Cluster expansion of a lattice gas on the oblique lattice: how to share the energy among clusters

The infinite oblique lattice consists of the integer points (x, y), with metric R² = 3x² + 2xy + 4y². Each site has an occupation n = 0 or 1, and H = Σ V nᵢnⱼ + Σ W nᵢnⱼnₖ + Σ Y nᵢnⱼnₖnₗ − Σ μ nᵢ, counting each pair once, with couplings labelled by symmetry class. W acts on every image of the triangle (0,0), (1,0), (0,1) (2 per site). Y acts on every image of the parallelogram (0,0), (1,0), (0,1), (1,1) (1 per site).

class | R² | example | pairs per site
1 | 3 | (0,0) to (1,0) | 1
2 | 4 | (0,0) to (0,1) | 1
3 | 5 | (1,0) to (0,1) | 1

Bound the ground-state energy per site, E₀, for (V₁, V₂, V₃, W, Y, μ) = (3, 2, 1, 1, −1, 3), (6, 2, 2, −1, −2, 4) and (−4, 3, 2, 1, 1, 11).

Lower bounds given as decimals are rounded down. Gaps come from the printed bounds.

With spatial averages θ = ⟨n⟩, P = ⟨nᵢnⱼ⟩, T = ⟨nᵢnⱼnₖ⟩ and U = ⟨nᵢnⱼnₖnₗ⟩, the energy per site is E = V₁P₁ + V₂P₂ + V₃P₃ + 2WT + YU − μθ. If a cluster's energy ε averages to E over its symmetry images, then E₀ ≥ min ε. Equal shares divide each coefficient by the number of such terms in the cluster. Optimized shares, from a linear program, move weight between terms that are congruent under the lattice's symmetries. Consistent marginals also allow differences of congruent products that are not in H, which average to zero too. Every bound is checked exactly on all states. The clusters need not be nested, and a site's letter also stands for its value.

sites | cluster | terms in θ, P₁, P₂, P₃, T, U | states up to symmetry
4 | a (0,0), b (1,0), c (0,1), d (1,1) | 4, 2, 2, 1, 2, 1 | 10
7 | a (1,0), b (2,0), c (0,1), d (1,1), e (2,1), f (0,2), g (1,2) | 7, 4, 4, 4, 6, 2 | 72
9 | a (0,0), b (1,0), c (2,0), d (0,1), e (1,1), f (2,1), g (0,2), k (1,2), l (2,2) | 9, 6, 6, 4, 8, 4 | 272
10 | a (1,−1), b (2,−1), c (0,0), d (1,0), e (2,0), f (0,1), g (1,1), k (2,1), l (0,2), m (1,2) | 10, 6, 7, 6, 10, 4 | 528

The 4-site cluster can be checked by hand. The table below lists its states up to symmetry, with their sums of the terms in θ, P₁, P₂, P₃, T, U, and their energies.
For (3, 2, 1, 1, −1, 3), equal shares for (θ, P₁, P₂, P₃, T, U) are (−3/4, 3/2, 1, 1, 1, −1), which gives ε₁ ≥ −3/2. Adding (1/4)(a + d) − (1/4)(b + c), which averages to 0, gives ε₁′ ≥ −1.
For (6, 2, 2, −1, −2, 4), equal shares are (−1, 3, 1, 2, −1, −2), which gives ε₂ ≥ −2. Adding (1/3)(a + d) − (1/3)(b + c), which averages to 0, gives ε₂′ ≥ −4/3.
For (−4, 3, 2, 1, 1, 11), equal shares are (−11/4, −2, 3/2, 2, 1, 1), which gives ε₃ ≥ −35/4. Adding (5/4)(a + d) − (5/4)(b + c), which averages to 0, gives ε₃′ ≥ −15/2.

abcd | sums of its terms | 4ε₁ | 2ε₁′ | ε₂ | 3ε₂′ | 4ε₃ | 2ε₃′
0000 | 0, 0, 0, 0, 0, 0 | 0 | 0 | 0 | 0 | 0 | 0
0001 | 1, 0, 0, 0, 0, 0 | −3 | −1 | −1 | −2 | −11 | −3
0010 | 1, 0, 0, 0, 0, 0 | −3 | −2 | −1 | −4 | −11 | −8
0011 | 2, 1, 0, 0, 0, 0 | 0 | 0 | 1 | 3 | −30 | −15
0101 | 2, 0, 1, 0, 0, 0 | −2 | −1 | −1 | −3 | −16 | −8
0110 | 2, 0, 0, 1, 0, 0 | −2 | −2 | 0 | −2 | −14 | −12
0111 | 3, 1, 1, 1, 1, 0 | 9 | 4 | 2 | 5 | −23 | −14
1001 | 2, 0, 0, 0, 0, 0 | −6 | −2 | −2 | −4 | −22 | −6
1011 | 3, 1, 1, 0, 0, 0 | 1 | 1 | 1 | 4 | −35 | −15
1111 | 4, 2, 2, 1, 2, 1 | 16 | 8 | 2 | 6 | −28 | −14

For (3, 2, 1, 1, −1, 3), take particles only where x + y ≡ 0 mod 2 (2-site cell). Its moments (θ, P₁, P₂, P₃, T, U) are (1/2, 0, 0, 1/2, 0, 0), so E₀ ≤ −1. The table gives a lowest state of each cluster under equal shares, and its lower bounds. Gaps, in brackets, are relative to the ordering energy (a uniformly random configuration’s energy minus this one’s), 3/16 + 1 = 19/16. Consistent marginals gain nothing over optimized shares on these clusters.

sites | lowest state | equal | optimized
4 | 1001 | −3/2 (42%) | −1
7 | 0110001 | −9/7 (24%) | −1
9 | 101000101 | −4/3 (28%) | −1
10 | 0110000110 | −6/5 (17%) | −1

So E₀ = −1. On 4 sites equal shares pick 1001, which, averaged over the cluster's symmetries, gives ⟨b⟩ = 0 but ⟨a⟩ = 1, although these are congruent.

For (6, 2, 2, −1, −2, 4), take particles only where x − y ≡ 0 mod 3 (3-site cell). Its moments are (1/3, 0, 0, 0, 0, 0), so E₀ ≤ −4/3. Gaps, in brackets, are relative to the ordering energy, 1/8 + 4/3 = 35/24. Consistent marginals gain nothing over optimized shares on these clusters.

sites | lowest state | equal | optimized
4 | 1001 | −2 (46%) | −4/3
7 | 0110001 | −12/7 (26%) | −4/3
9 | 101000101 | −16/9 (30%) | −4/3
10 | 0110000110 | −8/5 (18%) | −4/3

So E₀ = −4/3.

For (−4, 3, 2, 1, 1, 11), take particles only where y ≡ 0 mod 2 (2-site cell). Its moments are (1/2, 1/2, 0, 0, 0, 0), so E₀ ≤ −15/2. Gaps, in brackets, are relative to the ordering energy, −79/16 + 15/2 = 41/16. Consistent marginals gain nothing over optimized shares on these clusters.

sites | lowest state | equal | optimized
4 | 1011 | −35/4 (49%) | −15/2
7 | 1110111 | −125/14 (56%) | −15/2
9 | 111000111 | −10 (98%) | −15/2
10 | 1110011111 | −8.331 (32%) | −15/2

So E₀ = −15/2.

The linear programs for the two largest clusters took 0.1 s on 9 sites and 0.2 s on 10 sites.